Closed-walk bounds for the Γ-matrix Kitaev model on a four-coordinated cubic net, K = (1, 2)

Spins 3/2, each with five anticommuting Hermitian matrices Γ that square to 1, sit on an infinite four-coordinated cubic net. Its 3D cell has twelve sites (A1 to A12), and A5(1,0,0) is A5 shifted by (1,0,0) cells. Each cell's 24 bonds form two symmetry classes:
class 1, K₁ = 1: A1–A5, A1–A5(1,0,0), A2–A6, A2–A6(0,0,1), A3–A4, A3–A4(0,1,0), A7–A8, A7–A8(0,0,−1), A9–A10, A9–A10(0,−1,0), A11–A12, A11–A12(−1,0,0) (making chains)
class 2, K₂ = 2: A1–A2, A1–A3, A2–A3(−1,1,1), A4–A7, A4–A12(0,−2,−1), A5–A8, A5–A9, A6–A10(1,0,−1), A6–A11, A7–A12(−1,−3,0), A8–A9(−1,−1,−1), A10–A11(0,−1,2) (making chains)
A site uses a different Γ for each of its bonds in H = Σ K ΓᵢΓⱼ. Bound the ground-state energy per site, e, without assuming a flux sector.

Bounds are rounded outwards (lower ones down, upper ones up). Gaps come from the printed bounds.

Kitaev's mapping turns H into free Majorana fermions with conserved bond signs uᵢⱼ = −uⱼᵢ = ±1. For the best signs, e = −⟨|ε|⟩/2, averaged over the eigenvalues ε of Mᵢⱼ = iKuᵢⱼ. Row sums show |ε| ≤ 6. The moments μₙ = ⟨εⁿ⟩ count closed walks, and odd loops cancel against their reverses. Let w₁, w₂, w₃, w₄, w₅ be the mean product of iu around these loops, from −1 (π flux) to 1:
w₁: A1–A3–A4–A7–A8–A5, four hexagons a cell
w₂: A1–A3–A4(0,1,0)–A7(0,1,0)–A8(0,1,0)–A5(0,1,0)–A9(0,1,0)–A10–A9–A5, 24 decagons a cell
w₃: A1–A2–A6(0,0,1)–A2(0,0,1)–A1(0,0,1)–A3(0,0,1)–A2(1,−1,0)–A6(1,−1,0)–A2(1,−1,−1)–A3, twelve decagons a cell
w₄: A1–A2–A6–A2(0,0,−1)–A6(0,0,−1)–A10(1,0,−2)–A11(1,−1,0)–A6(1,−1,0)–A2(1,−1,−1)–A3, twelve decagons a cell
w₅: A1–A2–A6–A11–A12–A11(1,0,0)–A6(1,0,0)–A2(1,0,0)–A1(1,0,0)–A5(1,0,0), 24 decagons a cell
With ΣK² = 10 at A1,
  μ₂ = 10
  μ₄ = 166
  μ₆ = 3220 + 32w₁
  μ₈ = 67654 + 1920w₁
  μ₁₀ = 1493500 + 79200w₁ + 1280w₂ + 1280w₃ + 1280w₄ + 640w₅

Cauchy–Schwarz gives e ≥ −√μ₂/2 ≥ −1.5812. An even polynomial that touches t = |ε| from above at 2 and 9/2 uses more:
  66420 + 26365t² − 920t⁴ + 16t⁶ − 79092t = (t − 2)²(2t − 9)²(205 + 52t + 4t²) ≥ 0.
Averaging gives 79092⟨|ε|⟩ ≤ 228870 + 512w₁, which is at most 229382, at w₁ = 1. So e ≥ −114691/79092 > −1.4501.

For a trial sector, take u = 1 along each bond as listed, but −1 on A1–A5, A3–A4, A1–A3, A9(0,0,1)–A10(0,−1,1), A11(0,0,1)–A12(0,0,1) and A1(0,0,1)–A3(0,0,1), repeated by (1,0,0), (0,1,1) and (0,1,−1). Then w₁ = 1, w₂ = 0, w₃ = 1, w₄ = 1 and w₅ = 0, and this sector has μ₄ = 166 and μ₆ = 3252. Hölder's inequality gives e ≤ −√(μ₂³/μ₄)/2 ≤ −1.2272, and polynomials under |ε| of degree 8, 12 and 32 give −1.3344, −1.3663 and −1.3956. An uncertified band sum is −1.4019.

Any even polynomial above |ε| on [0, 6] bounds e from below once every loop is given its worst flux. A linear program picks one of each degree, and Sturm's theorem checks it. The last two columns describe the uncertified optimum, and like the gap they use the loop relations.
degree | loop types | e ≥ | with loop relations | relative gap to −1.3956 | touches at t | w₁, w₂, w₃, w₄
2 | 0 | −1.5812 | −1.5812 | 13% | 3.2 | –
4 | 0 | −1.5112 | −1.5112 | 8.3% | 2.7, 6.0 | –
6 | 1 | −1.4499 | −1.4499 | 3.9% | 1.9, 4.5 | 1
8 | 1 | −1.4387 | −1.4387 | 3.1% | 1.7, 4.3, 6.0 | 1
10 | 5 | −1.4252 | −1.4252 | 2.1% | 1.4, 3.6, 5.0 | 1, 1, 1, 1
12 | 18 | −1.4220 | −1.4208 | 1.8% | 1.3, 3.4, 4.8, 6.0 | 1, 1, 1, 1
14 | 84 | −1.4176 | −1.4159 | 1.5% | 1.1, 3.0, 4.4, 5.3 | 1, 1, 1, 1
The 802 loop relations at degree 14 are among the linear inequalities that follow when two loops' signs fix that of a third.

The best lower bound is the table's entry for degree 14 with loop relations, from a separate polynomial that isn't printed. So −1.4159 ≤ e ≤ −1.3956. The 0.0203 between the bounds is too wide for this energy argument to fix the sign of w₁, w₂ or w₃. Only w₁, w₂ and w₃ were tested in this way.